Temple and Schur bounds for Cu₅ as an edge-capped square

All 5 sites are Cu²⁺ (s = 1/2). H = Σ J Sᵢ·Sⱼ over 6 bonds (model values, cm⁻¹):
J = 24 on 3–4
J = 20 on 1–2, 1–4, 2–3
J = −10 on 2–5
J = −9 on 1–5
Bound E(S), the lowest energy of total spin S, and find the ground state's spin.

Bounds are rounded outwards (lower ones down, upper ones up), and the squared elements w and the terms of Schur's sum are rounded up. Errors and differences come from the printed numbers.

With S(…) summing spins, H is H₀ = 20 S(1,3)·S(2,4) − 9 S(1,2,3,4)·S₅ plus V = −S₂·S₅ + 4 S₃·S₄ + 9 S₃·S₅ + 9 S₄·S₅. If S(1,3), S(2,4) and S(1,2,3,4) have spins a, b and c, H₀ has Kambe's levels ε = −10 a(a+1) − 10 b(b+1) + 14.5 c(c+1) − 4.5 S(S+1) + 3.375. Piece by piece,
  2 S(3,4,5)² ≥ 2×(1/2)×(3/2) = 1.5
  5 S₅·S(3,4) ≥ −5×(1/2)×(1 + 1) = −5
  −S₂·S₅ ≥ −(1/2)×(1/2) = −0.25
Pairs in several pieces get their full J: 5 + 4 = 9 on 3–5, 4–5. Subtract the squares' s(s+1) terms, 6×0.75 = 4.5. So V ≥ 1.5 − 5 − 0.25 − 4.5 = −8.25.

By Weyl, a sector's nth level is at least its nth ε − 8.25; ρ is this bound for n = 2. Its first Kambe state has ⟨H⟩ = η ≥ E, where each bond of V adds J × projection factors × the dot product of the groups it joins. V's squared elements w to other states follow from 6j symbols, and only nonzero ones are listed. Temple gives E ≥ η − Σw/(ρ − η) if η < ρ. The Schur complement gives E ≥ L if L < ρ and Σ w/(ε − 8.25 − L) ≤ η − L.

S = 1/2, 5 multiplets: (a, b, c) = (1, 1, 0) at ε = −40, (1, 1, 1) at −11, (0, 0, 0) at 0, (0, 1, 1) at 9, …
  η = −40 + 0 + 4×(1/2)×(1/2)×(−2) + 0 + 0 = −42, and ρ = −19.25.
  To (1, 1, 1) at −11: w = (−1 − 9 + 9)²×1/8 = 0.125
  To (0, 0, 0) at 0: w = 4²×3/16 = 3
  To (0, 1, 1) at 9: w = 9²×1/16 = 5.0625
  To (1, 0, 1) at 9: w = (−1 − 9)²×1/16 = 6.25
  Temple: E ≥ −42 − 14.4375/22.75 ≥ −42.635.
  Schur: L = −42.356 works, as 0.125/23.106 + 3/34.106 + 5.0625/43.106 + 6.25/43.106 ≤ 0.0055 + 0.088 + 0.1175 + 0.145 = 0.356 ≤ 0.356.

S = 3/2, 4 multiplets: (a, b, c) = (1, 1, 1) at ε = −24.5, (0, 1, 1) at −4.5, (1, 0, 1) at −4.5, (1, 1, 2) at 33.5.
  η = −24.5 − 1×(1/4)×(1/2) + 4×(1/2)×(1/2)×(−1) + 9×(1/4)×(1/2) + 9×(1/4)×(1/2) = −23.375, and ρ = −12.75.
  To (0, 1, 1) at −4.5: w = (2×4 + 9)²×1/32 < 9.032
  To (1, 0, 1) at −4.5: w = (−1 − 2×4 − 9)²×1/32 = 10.125
  To (1, 1, 2) at 33.5: w = (−1 − 9 + 9)²×5/64 < 0.07813
  Temple: E ≥ −23.375 − 19.23513/10.625 ≥ −25.186.
  Schur: L = −24.948 works, as 9.032/12.198 + 10.125/12.198 + 0.07813/50.198 ≤ 0.7405 + 0.8301 + 0.0016 = 1.5722 ≤ 1.573.

Diagonalization certifies −42.2821 ≤ E(1/2) ≤ −42.2820. Errors from that upper end, relative to η − E ≈ −42 + 42.282 = 0.282, with Schur and Ritz keeping the lowest Kambe states exactly:
  Weyl: ≥ −48.25 (2116%)
  Temple: ≥ −42.635 (125%)
  1 state: ≥ −42.356 (26%), ≤ −42 (100%)
  2 states: ≥ −42.355 (26%), ≤ −42.004 (98.6%)
  3 states: ≥ −42.307 (8.9%), ≤ −42.076 (73%)
Second-order perturbation theory, −42 − 0.125/29 − 3/40 − 5.0625/49 − 6.25/49 ≈ −42.310, is too low by 9.9% of η − E.

For other spins Weyl gives E(5/2) ≥ 2.75 from (1, 1, 2). So S = 1/2 is lowest, by between −24.948 + 42.282 = 17.334 and −23.375 + 42.2821 = 18.9071 cm⁻¹.